Overlapping pair projectors on a graph of six sites and nine bonds

Each site has d states, and Pᵢⱼ projects two sites on the pair state (i,j) = Σₖ|kk⟩/√d. Enclose the lowest eigenvalue E₀ of
  (a) H = −4P₁₂ − 3P₂₃ − 4P₂₄ − 4P₂₅ − 3P₂₆ − 2P₃₆ − 3P₄₅ − 4P₄₆ − 4P₅₆, with d = 4
  (b) H = −3P₁₂ − 3P₂₃ − P₂₄ − P₂₅ − 3P₂₆ − 2P₃₆ − P₄₅ − 2P₄₆ − 2P₅₆, with d = 3
  (c) H = −2P₁₂ − 2P₂₃ − 2P₂₄ − 2P₂₅ − P₂₆ − 2P₃₆ − 2P₄₅ − 2P₄₆ − 2P₅₆, with d = 3

Bounds, including intermediate ones, are rounded outwards (lower ones down, upper ones up). Percentages come from the rounded numbers as printed.

(a) Giving each term its own lowest eigenvalue, E₀ ≥ −31. Two projectors that share a site obey PP′P = P/d², so their ranges overlap by 1/d. Divide each bond's coupling into weights w for its two ends. Around one site, Σ wP is then at most the top eigenvalue of the Gram matrix with diagonal w and other entries √(ww′)/d. That matrix is diagonal plus rank one, so a number λ, no less than any w, is at least that eigenvalue if Σ w/(dλ − (d − 1)w) ≤ 1. Split −H into the left sides of
  4P₁₂ + 3P₂₃ + 3P₂₄ + 3P₂₅ + (3/2)P₂₆ ≤ 6.04, as 4/12.16 + 3/15.16 + 3/15.16 + 3/15.16 + 1.5/19.66 ≤ 0.9990
  P₂₄ + (3/2)P₄₅ + (3/2)P₄₆ ≤ 2.06, as 1/5.24 + 1.5/3.74 + 1.5/3.74 ≤ 0.9930
  P₂₅ + (3/2)P₄₅ + (3/2)P₅₆ ≤ 2.06, as 1/5.24 + 1.5/3.74 + 1.5/3.74 ≤ 0.9930
  (3/2)P₂₆ + 2P₃₆ + (5/2)P₄₆ + (5/2)P₅₆ ≤ 3.82, as 1.5/10.78 + 2/9.28 + 2.5/7.78 + 2.5/7.78 ≤ 0.9974
So E₀ ≥ −13.98.

For an upper bound, take 2a + b + c with a = (1,2)(3,6)(4,5), b = (1,2)(3,4)(5,6), c = (1,2)(3,5)(4,6). Two such products, drawn together, form loops, and overlap by d^(loops − pairs). Pᵢⱼ multiplies that by 1 if i and j are an odd number of steps apart on a loop, by 1/d if an even number, and by 1/d² if on different loops. So
  ⟨a|H|a⟩ = −(9 + 22/16) = −83/8
  ⟨a|b⟩ = 1/4, ⟨a|H|b⟩ = −(1/4)(13 + 4/4 + 14/16) = −119/32
  ⟨a|c⟩ = 1/4, ⟨a|H|c⟩ = −(1/4)(13 + 4/4 + 14/16) = −119/32
  ⟨b|H|b⟩ = −(8 + 23/16) = −151/16
  ⟨b|c⟩ = 1/4, ⟨b|H|c⟩ = −(1/4)(12 + 5/4 + 14/16) = −113/32
  ⟨c|H|c⟩ = −(8 + 23/16) = −151/16
and ⟨H⟩ = [4·(−83/8) + 4·(−119/32) + 4·(−119/32) − 151/16 + 2·(−113/32) − 151/16]/[4 + 4·(1/4) + 4·(1/4) + 1 + 2·(1/4) + 1] = −1555/136 ≤ −11.4338.

Hence −13.98 ≤ E₀ ≤ −11.4338, a gap of 27% of the trial energy's depth below the spectrum's mean (at −31/16). Numerically (uncertified) E₀ ≈ −13.1808, so the upper bound has 69% of the slack.

(b) Term by term, E₀ ≥ −18. Split −H into the left sides of
  3P₁₂ + 3P₂₃ + P₂₄ + P₂₅ + 2P₂₆ ≤ 5.01, as 3/9.03 + 3/9.03 + 1/13.03 + 1/13.03 + 2/11.03 ≤ 0.9993
  (1/2)P₄₅ + (1/2)P₄₆ ≤ 2/3, as 0.5/1 + 0.5/1 = 1
  (1/2)P₄₅ + (1/2)P₅₆ ≤ 2/3, as 0.5/1 + 0.5/1 = 1
  P₂₆ + 2P₃₆ + (3/2)P₄₆ + (3/2)P₅₆ ≤ 3.09, as 1/7.27 + 2/5.27 + 1.5/6.27 + 1.5/6.27 ≤ 0.9956
So E₀ ≥ −283/30 ≥ −9.4334.

For an upper bound, take 2a + b + c with a = (1,2)(3,6)(4,5), b = (1,3)(2,6)(4,5), c = (1,4)(2,3)(5,6). So
  ⟨a|H|a⟩ = −(6 + 12/9) = −22/3
  ⟨a|b⟩ = 1/3, ⟨a|H|b⟩ = −(1/3)(9 + 3/3 + 6/9) = −32/9
  ⟨a|c⟩ = 1/9, ⟨a|H|c⟩ = −(1/9)(12 + 6/3) = −14/9
  ⟨b|H|b⟩ = −(4 + 14/9) = −50/9
  ⟨b|c⟩ = 1/9, ⟨b|H|c⟩ = −(1/9)(10 + 8/3) = −38/27
  ⟨c|H|c⟩ = −(5 + 13/9) = −58/9
and ⟨H⟩ = [4·(−22/3) + 4·(−32/9) + 4·(−14/9) − 50/9 + 2·(−38/27) − 58/9]/[4 + 4·(1/3) + 4·(1/9) + 1 + 2·(1/9) + 1] = −218/27 ≤ −8.0740.

Hence −9.4334 ≤ E₀ ≤ −8.0740, a gap of 22% of the trial energy's depth below the spectrum's mean (at −2). Numerically E₀ ≈ −8.9918, so the upper bound has 68% of the slack.

(c) Term by term, E₀ ≥ −17. Split −H into the left sides of
  2P₁₂ + 2P₂₃ + (3/2)P₂₄ + (3/2)P₂₅ + (1/2)P₂₆ ≤ 3.66, as 2/6.98 + 2/6.98 + 1.5/7.98 + 1.5/7.98 + 0.5/9.98 ≤ 0.9992
  (1/2)P₂₄ + P₄₅ + (1/2)P₄₆ ≤ 1.21, as 0.5/2.63 + 1/1.63 + 0.5/2.63 ≤ 0.9938
  (1/2)P₂₅ + P₄₅ + (1/2)P₅₆ ≤ 1.21, as 0.5/2.63 + 1/1.63 + 0.5/2.63 ≤ 0.9938
  (1/2)P₂₆ + 2P₃₆ + (3/2)P₄₆ + (3/2)P₅₆ ≤ 2.93, as 0.5/7.79 + 2/4.79 + 1.5/5.79 + 1.5/5.79 ≤ 0.9999
So E₀ ≥ −9.01.

For an upper bound, take 3a + b + c with a = (1,2)(3,6)(4,5), b = (1,4)(2,3)(5,6), c = (1,3)(2,5)(4,6). So
  ⟨a|H|a⟩ = −(6 + 11/9) = −65/9
  ⟨a|b⟩ = 1/9, ⟨a|H|b⟩ = −(1/9)(12 + 5/3) = −41/27
  ⟨a|c⟩ = 1/9, ⟨a|H|c⟩ = −(1/9)(11 + 6/3) = −13/9
  ⟨b|H|b⟩ = −(4 + 13/9) = −49/9
  ⟨b|c⟩ = 1/9, ⟨b|H|c⟩ = −(1/9)(12 + 5/3) = −41/27
  ⟨c|H|c⟩ = −(4 + 13/9) = −49/9
and ⟨H⟩ = [9·(−65/9) + 6·(−41/27) + 6·(−13/9) − 49/9 + 2·(−41/27) − 49/9]/[9 + 6·(1/9) + 6·(1/9) + 1 + 2·(1/9) + 1] = −2611/339 ≤ −7.7020.

Hence −9.01 ≤ E₀ ≤ −7.7020, a gap of 23% of the trial energy's depth below the spectrum's mean (at −17/9). Numerically E₀ ≈ −8.5166, so the upper bound has 62% of the slack.